Bose–Bose mixture on the Kekulé honeycomb lattice at filling 3/4 + 1/4

Each site of the infinite Kekulé honeycomb lattice (disjoint hexagons, joined by link bonds) holds any number of bosons a and b, with n = n_a + n_b. A site has 2 hexagon bonds and 1 link bond.
H = −Σ_hexagon K_ij − ½ Σ_link K_ij + Σ u_i, with K_ij = a_i†a_j + b_i†b_j + h.c. and u = 10n_a(n_a − 1) + 20n_b(n_b − 1) + 40n_a n_b.
Bound e, the lowest energy per site at mean density ⟨n_a⟩ = 3/4 and ⟨n_b⟩ = 1/4.

Bounds and percentage ranges are rounded outwards (lower ends down, upper ends up). Gaps and other percentages come from the printed numbers.

Anderson's bound writes H as a sum of overlapping cluster Hamiltonians h, each at least its lowest level. A chemical potential handles the density: replacing u by v = u − 1.6n_a − 1.88n_b shifts e by −1.67. Each h conserves N = Σ n, so small N can be diagonalized (levels at or near the minimum are rounded down, to certified floors). For the tail of large N, h is bounded by a sum of one-site floors, since ±K_ij ≤ n_i + n_j, and minimizing over the composition gives u ≥ 10n² − 10n_a − 20n_b. Of the coefficients of n_a and n_b, the lower is used for n.
A hexagon bond has h = −K₁₂ + 0.4(v₁ + v₂). On |a, a⟩, |a², 0⟩ (symmetrized) it is [−1.28, −2; −2, 6.72]. For N = 0…4 the lowest levels, with their (N_a, N_b), are 0, −1.7521 (0, 1), −1.7522 (2, 0), 3.915 (3, 0), 12.134 (4, 0). For whole n the floor is 4n² − 9.752n ≥ 10n − 23.504 on each end, so h ≥ 10N − 47.008, which is at least 2.992 from N = 5 on.
A link bond has 1/2 times the h of a hexagon bond.
So e ≥ 1.67 − 1.7522 + 1/2 × (−0.8761) ≥ −0.521.

Trial states bound e from above. The best Gutzwiller product of one-site states that was found without phase separation has n = 1. On-site energy 0 and hopping 0 give e ≤ 0.000. Products of clusters of 2 sites, holding 1/2 of the hexagon bonds, give −0.086. Those of 3 sites, holding 2/3 of the hexagon bonds, give −0.116. Separating the species, each at density 1, in a Mott state dressed with particle–hole pairs, gives 3/4 × (−0.2175) + 1/4 × (−0.1115), or e ≤ −0.191.

In the table, a cluster's bonds first have equal weights within a class, each with its share of its ends. Then each u, n_a, n_b and bond gets its own weight. The chemical potential is optimized for every entry. Sectors up to the listed N (lower for a row's smaller clusters) are certified one by one, on symmetric states, which hold the lowest level by Perron–Frobenius. A star is all the bonds at one site. An asterisk means that the tail's floor is reached, so a higher N could do better. Gaps from the reweighted bounds to −0.191 are relative to T = 0.372, the size of the retained hopping energy in the phase-separated state.
clusters | sites | N ≤ | states in the largest sector | e ≥ (equal) | e ≥ (reweighted) | gap | seconds
bonds | 2, 2 | 18 | 50 | −0.520 | −0.520 | 88% | 1
pairs of adjacent bonds of one class + link bonds | 3, 2 | 10 | 225 | −0.400 | −0.362 | 46% | 2
stars | 4 | 16 | 13925 | −0.294 | −0.248* | 15% | 50

For the stars, leaving the weights of n or of u unoptimized gives −0.273 or −0.294. With all weights free, also making equivalent sites agree on every P(n) up to n = 4 gives −0.245. Thus −0.245 ≤ e ≤ −0.191, and the Gutzwiller bound is too high by 51% to 66% of T.

With the hopping scaled by s, using reweighted pairs of adjacent bonds of one class + link bonds:
s | e ≥ | Gutzwiller e ≤
1/4 | −0.022 | 0.000
1/2 | −0.088 | 0.000
3/4 | −0.201 | 0.000
5/4 | −0.570 | 0.000
3/2 | −0.822 | 0.000
2 | −1.442 | −0.128
As e is concave in s, the true hopping energy at s = 1 is at least (−1.442 + 0.191)/1 = −1.251 and at most (−0.191 + 0.022)/0.75 < −0.225.